Quantum free energy of two quartic wells joined by a spring at T = 1/2

With ħ and Boltzmann's constant 1, H = (p_x² + p_y²)/2 + V on the whole plane, and V = 2(x − y)² + x⁴ + 2y⁴. Bound F = −T ln Z, where Z = tr e^(−H/T).

Bounds are rounded outwards (lower ones down, upper ones up), and the gaps between them come from the printed numbers, unless stated otherwise.

Expanded, V = x⁴ + 2y⁴ + 2x² − 4xy + 2y².

Take a Gaussian state centred at 0 with covariances [7/30, 1/15; 1/15, 1/5] in position and [17/14, −5/14; −5/14, 10/7] in momentum. By Wick, ⟨x⁴⟩ = 49/300, ⟨y⁴⟩ = 3/25, ⟨x²⟩ = 7/30, ⟨xy⟩ = 1/15 and ⟨y²⟩ = 1/5, so ⟨H⟩ = 37/28 + 49/300 + 6/25 + 7/15 − 4/15 + 2/5 = 2441/1050. The covariances' product has eigenvalues (n + ½)² = 1/4, 19/70, and those Bose occupations give the entropy S = Σ[(n + 1)ln(n + 1) − n ln n] ≈ 0.1023. Any state has ⟨H⟩ − TS ≥ F (Gibbs–Bogoliubov), so F ≤ 2.2737.

Oscillator states |n,m⟩ of frequencies 5/2 and 3 have ⟨H⟩ = (6/25)n² + (1/3)m² + (229/100)n + (5/2)m + 479/200, whose lowest values are 2.395, 4.925, 5.228, 7.758, 7.935, 8.728. By Peierls's inequality their Boltzmann factors sum to at most Z, so all those with n, m ≤ 17 together give F ≤ 2.3902.

From below, V = (18/7)x² − 4xy + (22/7)y² − 12/49 + P with P = (x² − 2/7)² + 2(y² − 2/7)² ≥ 0. Dropping P lowers every level, and leaves a harmonic well with floor −12/49, Hessian [36/7, −4; −4, 44/7] and ω² = (40 − 20√2)/7, (40 + 20√2)/7. The floor plus Σ T ln(2 sinh(ω/2T)), about −0.24490 + 0.60776 + 1.56067, gives F ≥ 1.9235.

Golden–Thompson, tr e^(A+B) ≤ tr e^A e^B, puts F above its classical value: Z ≤ (T/2π) ∫e^(−V/T). The first factor is 0.079577, and interval arithmetic puts the integral at most 0.9134, so F ≥ 1.3108.

Jensen's inequality for paths about their centroid (Feynman–Hibbs) smears V with variance 1/(12T) = 1/6 into x⁴ + 2y⁴ + 3x² − 4xy + 4y² + 11/12. The same formula then bounds Z from below, with an integral of at least 0.077604, so F ≤ 2.5436.

Another split, picked for its gap in a larger basis, is V = 5x² − 4xy + 6y² − 17/4 + P with P = (x² − 3/2)² + 2(y² − 1)². Now keep P, and let Π project on the harmonic well's states of few quanta. The levels of ΠHΠ bound F from above. Replacing P by the smaller PΠ(ΠPΠ)⁻¹ΠP (Bazley–Fox) bounds it from below, and changes only finitely many harmonic levels, so the rest sum exactly. Gaps are relative to the estimated mean energy above V's minimum, Δ ≈ 2.32.
quanta | states | F ≥ | F ≤ | gap/Δ | time
1 | 3 | 2.169 | 2.356 | 8.1% | <0.01 s
2 | 6 | 2.250 | 2.263 | 0.56% | <0.01 s
4 | 15 | 2.2536 | 2.2550 | 0.060% | <0.01 s
6 | 28 | 2.25393 | 2.25406 | 0.0056% | 0.01 s
8 | 45 | 2.253958 | 2.253971 | 0.00056% | 0.02 s
12 | 91 | 2.2539610 | 2.2539613 | 1.3×10⁻⁵% | 0.04 s
With 15 states the first levels lie in [2.2679, 2.2686], [4.06, 4.09], [5.64, 5.67], [6.23, 6.29], [7.88, 7.94], [8.65, 8.83]. With the first split, 45 states would leave an unrounded gap of 0.026% of Δ.

These are the bounds on F over a range of temperatures, with each simple method's parameters chosen anew.
T | harmonic: F ≥ | classical: F ≥ | 91 states | Gaussian: F ≤ | Peierls: F ≤ | Hibbs: F ≤
1 | 1.621 | 1.449 | [2.065, 2.066] | 2.102 | 2.256 | 2.125
1/2 | 1.923 | 1.310 | [2.253, 2.254] | 2.274 | 2.391 | 2.544
1/4 | 1.962 | 0.950 | [2.267, 2.268] | 2.285 | 2.395 | 3.582
1/8 | 1.964 | 0.624 | [2.268, 2.269] | 2.285 | 2.394 | 7.526